Temple's inequality by Wick ordering in two dimensions

(a) A particle in two dimensions has H = −∇² + V with V = x⁴/5 − x²y²/5 + y⁴/4 + 4x² + y² (ħ²/2m = 1). E₀ is its lowest energy. Enclose E₀ from the mean and variance of H in a Gaussian.
(b) As in (a), with V = x⁴/4 − x²y²/5 + y⁴/4 + 4x² + y².
(c) As in (a), with V = x⁴ − x²y²/5 + y⁴/4 + 4x² + y².

Bounds are rounded outwards (lower ones down, upper ones up), and energy variances are rounded up. Gaps and percentages come from the rounded numbers as printed.

(a) The ground state is unchanged by every reversal of coordinates that keeps V; let E₁ be the next such level. With V₀ = 4x² + 9y²/4,
  V − V₀ = (1/5)(x² − y²/2)² + (1/5)(y² − 25/8)² − 125/64
V₀'s first such excited state is the one that grows as y² times its Gaussian, at 2 + 3/2 + 3 + 3 = 19/2, so E₁ ≥ 19/2 − 125/64 > 15/2 = ρ. If E₁ ≥ ρ, then (H − E₀)(H − ρ) ≥ 0, so a state of mean energy η < ρ and variance σ² gives Temple's bounds η − σ²/(ρ − η) ≤ E₀ ≤ η.

If a Gaussian φ² gives x the variance α, the Wick powers :x²: = x² − α, :x³: = x³ − 3αx and :x⁴: = x⁴ − 6αx² + 3α² are orthogonal, with ⟨(:xⁿ:)²⟩ = n!αⁿ. Mixed powers are their products. In them, the constant term of Hφ/φ is η and the rest gives σ².

Take φ = e^(−x² − 3y²/4), with variances (1/4, 1/3). Then
  Hφ/φ = x⁴/5 − x²y²/5 + y⁴/4 − 5y²/4 + 7/2
    = (1/5):x⁴: − (1/5):x²y²: + (1/4):y⁴: + (7/30):x²: − (4/5):y²: + 51/16
  σ² = (1/5)²(3/32) + (1/5)²(1/36) + (1/4)²(8/27) + (7/30)²(1/8) + (4/5)²(2/9) ≤ 0.173
with 82% of that from :y²:. So η = 51/16 and E₀ ≥ 51/16 − 0.173/(15/2 − 51/16) > 3.1473.

Take φ = e^(−x² − 5y²/8), with variances (1/4, 2/5). Then
  Hφ/φ = x⁴/5 − x²y²/5 + y⁴/4 − 9y²/16 + 13/4
    = (1/5):x⁴: − (1/5):x²y²: + (1/4):y⁴: + (11/50):x²: − (1/80):y²: + 253/80
  σ² = (1/5)²(3/32) + (1/5)²(1/25) + (1/4)²(384/625) + (11/50)²(1/8) + (1/80)²(8/25) ≤ 0.0499
with 77% of that from :y⁴:. So η = 253/80 and E₀ ≥ 253/80 − 0.0499/(15/2 − 253/80) > 3.1509.

So 3.1509 ≤ E₀ ≤ 3.1625, a gap of 0.37% of the zero-point energy. Numerically (uncertified) E₀ ≈ 3.15827. On the same scale the lower bounds 3.1473 and 3.1509 miss it by 0.35% and 0.23%, and the upper bounds 3.1875 and 3.1625 by 0.93% and 0.13%.

(b) With V₀ = 4x² + 9y²/4,
  V − V₀ = (1/4)(x² − 2y²/5)² + (21/100)(y² − 125/42)² − 625/336
V₀'s first such excited state is the one that grows as y² times its Gaussian, at 2 + 3/2 + 3 + 3 = 19/2, so E₁ ≥ 19/2 − 625/336 > 38/5 = ρ.

Take φ = e^(−x² − 3y²/4), with variances (1/4, 1/3). Then
  Hφ/φ = x⁴/4 − x²y²/5 + y⁴/4 − 5y²/4 + 7/2
    = (1/4):x⁴: − (1/5):x²y²: + (1/4):y⁴: + (37/120):x²: − (4/5):y²: + 1023/320
  σ² = (1/4)²(3/32) + (1/5)²(1/36) + (1/4)²(8/27) + (37/120)²(1/8) + (4/5)²(2/9) ≤ 0.18
with 79% of that from :y²:. So η = 1023/320 and E₀ ≥ 1023/320 − 0.18/(38/5 − 1023/320) > 3.1559.

Take φ = e^(−25x²/24 − 5y²/8), with variances (6/25, 2/5). Then
  Hφ/φ = x⁴/4 − x²y²/5 + y⁴/4 − 49x²/144 − 9y²/16 + 10/3
    = (1/4):x⁴: − (1/5):x²y²: + (1/4):y⁴: − (217/3600):x²: − (21/2000):y²: + 1189/375
  σ² = (1/4)²(31104/390625) + (1/5)²(576/15625) + (1/4)²(384/625) + (217/3600)²(72/625) + (21/2000)²(8/25) ≤ 0.0454
with 85% of that from :y⁴:. So η = 1189/375 and E₀ ≥ 1189/375 − 0.0454/(38/5 − 1189/375) > 3.1604.

So 3.1604 ≤ E₀ ≤ 3.1707, a gap of 0.33% of the zero-point energy. Numerically (uncertified) E₀ ≈ 3.16701. On the same scale the lower bounds 3.1559 and 3.1604 miss it by 0.35% and 0.21%, and the upper bounds 3.1969 and 3.1707 by 0.94% and 0.12%.

(c) With V₀ = 4x² + 9y²/4,
  V − V₀ = (x² − y²/10)² + (6/25)(y² − 125/48)² − 625/384
V₀'s first such excited state is the one that grows as y² times its Gaussian, at 2 + 3/2 + 3 + 3 = 19/2, so E₁ ≥ 19/2 − 625/384 > 39/5 = ρ.

Take φ = e^(−5x²/4 − 3y²/4), with variances (1/5, 1/3). Then
  Hφ/φ = x⁴ − x²y²/5 + y⁴/4 − 9x²/4 − 5y²/4 + 4
    = :x⁴: − (1/5):x²y²: + (1/4):y⁴: − (67/60):x²: − (79/100):y²: + 997/300
  σ² = (24/625) + (1/5)²(4/225) + (1/4)²(8/27) + (67/60)²(2/25) + (79/100)²(2/9) ≤ 0.297
with 47% of that from :y²:. So η = 997/300 and E₀ ≥ 997/300 − 0.297/(39/5 − 997/300) > 3.2569.

Take φ = e^(−9x²/8 − 5y²/8), with variances (2/9, 2/5). Then
  Hφ/φ = x⁴ − x²y²/5 + y⁴/4 − 17x²/16 − 9y²/16 + 7/2
    = :x⁴: − (1/5):x²y²: + (1/4):y⁴: + (229/1200):x²: − (1/144):y²: + 8881/2700
  σ² = (128/2187) + (1/5)²(64/2025) + (1/4)²(384/625) + (229/1200)²(8/81) + (1/144)²(8/25) ≤ 0.102
with 57% of that from :x⁴:. So η = 8881/2700 and E₀ ≥ 8881/2700 − 0.102/(39/5 − 8881/2700) > 3.2666.

So 3.2666 ≤ E₀ ≤ 3.2893, a gap of 0.69% of the zero-point energy. Numerically (uncertified) E₀ ≈ 3.28304. On the same scale the lower bounds 3.2569 and 3.2666 miss it by 0.80% and 0.50%, and the upper bounds 3.3234 and 3.2893 by 1.2% and 0.19%.